7 repelling beads joined by 9 springs

Classical beads a to g move in three dimensions. Each of the springs ab, af, bc, bd, bf, bg, cd, ce, de has the energy r²/2, and each of the 21 pairs of beads adds −ln r, r being their distance. Springs can cross. Enclose the lowest energy E₀.

Bounds are rounded outwards (lower ones down, upper ones up), the best c down, and energies in other dimensions up. Unless stated otherwise, gaps come from the printed bounds.

For any w > 0, −ln r ≥ m(w) − wr²/2 with m = (1 + ln w)/2, and equality at w = 1/r². Giving each pair a weight w leaves Σ m(w) plus a quadratic form in the positions, with the matrix Ω = L − L(w), where L is the springs' graph Laplacian and L(w) that of the weights. So Ω ⪰ 0 proves E₀ ≥ Σ m(w).

Equal weights. The degrees are 2, 5, 3, 3, 2, 2, 1, and det(λ − L) = λ(λ − 1)(λ − 3)(λ − 4)(λ³ − 10λ² + 26λ − 14). Its lowest nonzero root, 0.7269, must cover the eigenvalue 7w of L(w), so w = 0.1038 (rounded down) and E₀ ≥ −13.29.

Paths. There are 9, 9, 3 pairs at graph distances D = 1, 2, 3. Try w = c/D². By Cauchy–Schwarz a pair's r² is at most D times the sum of r² along a shortest path, so it loads each spring there by c/D, shared equally among such paths. The loads, divided by c, are
bg: 1 + 4/2 + 1/3 = 3.3333
bc bd: 1 + (7/2)/2 + (3/2)/3 = 3.25
ab bf: 1 + 3/2 + 1/3 = 2.8333
ce de: 1 + (1/2)/2 + (3/2)/3 = 1.75
af cd: 1
Loads up to 1 keep Ω ⪰ 0, so c ≈ 0.3000. The unrounded c gives m ≈ −0.1020, −0.7951, −1.2006 and E₀ ≥ −11.68. Testing Ω directly allows c = 0.3735, for −9.38.

Free weights. E is convex in the Gram matrix of the beads, so its minimum in 6 dimensions is easy to find, and its unrounded distances give the best w, here rounded down.
pairs | D | r | w | m | r in 3D
ab bf | 1 | 1.668 | 0.359 | −0.0122 | 1.67
af | 1 | 0.940 | 1.13 | 0.5611 | 0.94
bc bd | 1 | 1.884 | 0.281 | −0.1347 | 1.88
bg | 1 | 1.848 | 0.292 | −0.1155 | 1.85
cd | 1 | 0.839 | 1.42 | 0.6753 | 0.84
ce de | 1 | 1.291 | 0.599 | 0.2438 | 1.29
ac ad cf df | 2 | 3.346 | 0.0893 | −0.7079 | 3.29–3.40
ag fg | 2 | 2.611 | 0.146 | −0.4621 | 2.61
be | 2 | 3.058 | 0.106 | −0.6222 | 3.06
cg dg | 2 | 3.190 | 0.0982 | −0.6604 | 3.19
ae ef | 3 | 4.497 | 0.0494 | −1.0039 | 4.50
eg | 3 | 4.256 | 0.0551 | −0.9493 | 4.26
Ω has the diagonal 0.137, 3.322, 0.423, 0.423, 0.542, 0.137, 0.165, and exact elimination finds only the positive pivots 0.137, 0.323, 0.08, 0.006, 0.001, 0.002. So E₀ ≥ −7.342. Weights of 14 digits (<0.01 s) give −7.3203, and with the best of 150 descents in 3D,
−7.3203 ≤ E₀ ≤ −7.3190.

Relative to the spring energy, which the virial theorem fixes at 10.5, the gap is 57% with equal weights, 42% with paths, 20% with the best c and 0.012% with free weights. The relaxed optimum spans 4 dimensions (numerically), with Σx² = 19.0, 4.20, 0.441, 0.352 along its principal axes. The trial has Σx² = 19.0, 4.19, 0.791. Of the gap, from unrounded values, under 0.1% is the quadratic form Ω, and the tangents lose over 99.9%, led by the row of ac (99.7%). The best energies found in 1D (−5.1719) and in 2D (−7.2641) obey the same bound.